Weighted clusters for the spin-1/2 XY model in a field on the bond-decorated quartz net, Δ = 0, h = 1

Spins 1/2 sit on the infinite quartz net with an extra site on every bond. Its 3D cell has nine sites (A1 to A3, B1 to B6), and B6(0,0,1) is B6 shifted by (0,0,1) cells. Each cell's twelve bonds are equivalent, with J = 1: A1–B1, A1–B2, A1–B3, A1–B6(0,0,1), A2–B1, A2–B3(1,1,0), A2–B4, A2–B5(1,0,0), A3–B2(0,1,−1), A3–B4, A3–B5, A3–B6.
H = Σ J (SˣᵢSˣⱼ + SʸᵢSʸⱼ + Δ SᶻᵢSᶻⱼ) − h Σ Sᶻᵢ counts each bond once, with Δ = 0, h = 1 and ħ = 1. Bound the ground-state energy per site, e.

Bounds are rounded outwards (lower ones down, upper ones up), and the levels in the term-by-term sum down; a tiny safety margin can shift even round values. Gaps and percentages come from the printed numbers.

Let t be the mean of ⟨SˣSˣ + SʸSʸ⟩ over the bonds, z that of ⟨SᶻSᶻ⟩ over the bonds and m(A), m(B) those of ⟨Sᶻ⟩ over each letter's sites. Then e = (4/3)t − (1/3)m(A) − (2/3)m(B). Let each bond take the field 0.25 |J| from an A site and 0.5 |J| from a B site. One bond splits by its total Sᶻ, with levels ±√0.265625, −0.375, 0.375. Term by term, e ≥ −(4/3) × 0.5154 = −0.6872.

Any state bounds e from above. These repeat a unit along the given cell vectors, perhaps with commuting or disjoint gates on top, so that interval arithmetic can evaluate them on the infinite lattice.
optimized unit | repeated by | e ≤
nine unentangled spins | (1,0,0) (0,1,0) (0,0,1) | −0.5270
nine spins with 12 commuting gates exp(−iθSᶻSᶻ), one a bond, in local axes | (1,0,0) (0,1,0) (0,0,1) | −0.5380
one 15-site and one 12-site cluster | (2,1,0) (1,2,0) (0,0,1) | −0.5364
one 16-site and one 11-site cluster joined by six 4-site and one 3-site gate | (1,2,−1) (1,0,0) (0,1,1) | −0.5421

For Anderson's cluster bound, spread one cell's total couplings, 12 for t, 0 for z, −3 for m(A) and −6 for m(B), over the matching terms in a cluster, to make an operator W. Averaged over its symmetry copies, ⟨W⟩ = 9e in the ground state, so e ≥ λ/9 for its lowest eigenvalue λ. The weights can be tuned, and other terms added with weights that cancel over equivalent places, since neither changes that average. These are six of 50 clusters tried with tuned weights, each the best trade-off of bound and simplicity in its size range, except V, picked as a weaker contrast:
I, a bond with two of its four neighbours and one further site: A1, B1, B6(0,0,1), A2, A3(0,0,1)
II, A1 with its four neighbours and two further sites: A1, B1, B2, B3, B6(0,0,1), A2(−1,−1,0), A2
III, A1 with its four neighbours and four further sites: A1, B1, B2, B3, B6(0,0,1), A2, A3(0,0,1), A2(−1,−1,0), A3(0,−1,1)
IV, B1 with its two neighbours and eight further sites: B1, A1, A2, B4, B6(0,0,1), B3, B3(1,1,0), B2, B5(1,0,0), A1(1,1,0), A2(−1,−1,0)
V, a dodecagon: A1, B1, A2, B4, A3, B5, A2(−1,0,0), B3(0,1,0), A1(0,1,0), B2(0,1,0), A3(0,0,1), B6(0,0,1)
VI, A1 with its four neighbours and eight further sites: A1, B1, B2, B3, B6(0,0,1), A2, A3(0,0,1), A2(−1,−1,0), A3(0,−1,1), B2(0,1,0), B1(−1,−1,0), B3(1,1,0), B6(0,−1,1)

The table has certified lower bounds on e, with the number of free weights in brackets. The gap is from a row's best bound to the best trial state's energy, relative to that energy's magnitude, 0.5421.
cluster | sites | bonds | equal weights | tuned weights | added pair terms | added three-site terms | gap | seconds
I | 5 | 4 | −0.5871 | −0.5735 (3) | none free | −0.5735 (4) | 5.8% | 0.2
II | 7 | 6 | −0.6001 | −0.5603 (6) | −0.5600 (8) | −0.5597 (18) | 3.2% | 0.5
III | 9 | 8 | −0.5763 | −0.5567 (3) | none free | −0.5567 (4) | 2.7% | 0.9
IV | 11 | 10 | −0.5980 | −0.5558 (12) | −0.5542 (26) | −0.5539 (102) | 2.2% | 6
V | 12 | 12 | −0.5649 | −0.5649 (6) | −0.5649 (10) | −0.5649 (28) | 4.2% | 2
VI | 13 | 12 | −0.5716 | −0.5537 (6) | −0.5525 (10) | not run | 1.9% | 4
On VI, tuned weights close 61% of the gap from −0.5716 and added pair terms 4.1%. The 11 sites of IV beat the 12 of V by 0.011.

Number the sites of III from 1 to 9. Each row's terms share its weight evenly.
for | terms | equal weight | mean in a ground state of that W | tuned weight
t | 1–2, 1–3, 1–4, 1–5 | 6 | −0.216 | 7.4
t | 2–6, 3–9, 4–8, 5–7 | 6 | −0.054 | 4.6
z | 1–2, 1–3, 1–4, 1–5 | 0 | −0.048 | 1
z | 2–6, 3–9, 4–8, 5–7 | 0 | 0.188 | −1
m(A) | 1 | −0.6 | −0.004 | −2.4
m(A) | 6, 7, 8, 9 | −2.4 | 0.469 | −0.6
m(B) | 2, 3, 4, 5 | −6 | 0.407 | −6
Equal weights let t be −0.216 on 1–2 but −0.054 on the equivalent 2–6. Tuning gives these two terms the weights 1.9 and 1.2, and both means become −0.189 in a mixture of the tuned W's lowest states. For total Sᶻ = 1/2, 3/2, 5/2, 7/2, 9/2, W's lowest levels are −4.8267, −4.9731, −5.0104, −4.9334, −4.5000, and no other sector goes below the least of them. With these rounded weights, interval Cholesky factorization proves W ≥ −5.0104, so e ≥ −0.5568. The table's −0.5567 comes from a separate certificate, with the weights tuned to seven decimals.

The best lower bound is the table's entry for VI with added pair terms, whose certificate isn't printed. So −0.5525 ≤ e ≤ −0.5421, which is 0.0151 to 0.0255 below the unentangled state's −0.5270. Diagonalizing 9 sites with periods (1,0,0) (0,1,0) (0,0,1) gives an uncertified −0.5583, which the lower bound rules out for the infinite lattice.
uncertified mean | optimum of cluster VI | best trial state | difference × coefficient in e
t | −0.1938 | −0.1703 | 0.0313
z | 0.0362 | 0.0596 | 0.0000
m(A) | 0.2015 | 0.2310 | −0.0098
m(B) | 0.3403 | 0.3571 | −0.0112
The last column adds up to 0.0103, which differs from cluster VI's gap of 0.0104 owing to rounding.

Retuning cluster IV, without added terms, at other values of h gives these bounds, beside its uncertified means:
h | e ≥ | t | z | m(A) | m(B)
0.25 | −0.4048 | −0.29 | −0.06 | 0.03 | 0.13
0.5 | −0.4392 | −0.27 | −0.05 | 0.05 | 0.22
0.75 | −0.4902 | −0.24 | −0.01 | 0.12 | 0.29
1.25 | −0.6398 | −0.11 | 0.13 | 0.34 | 0.42
1.5 | −0.7501 | 0.00 | 0.25 | 0.50 | 0.50
2 | −1.0001 | 0.00 | 0.25 | 0.50 | 0.50
Used as a trial state at another h, the original ground state has energy e + (−(1/3)m(A) − (2/3)m(B))(h − 1), which can't be below that row's bound. Since e ≤ −0.5421, h = 1.25 gives (1/3)m(A) + (2/3)m(B) ≤ (−0.6398 + 0.5421)/(−0.25) ≤ 0.391 and h = 0.75 gives (1/3)m(A) + (2/3)m(B) ≥ (−0.4902 + 0.5421)/0.25 ≥ 0.207.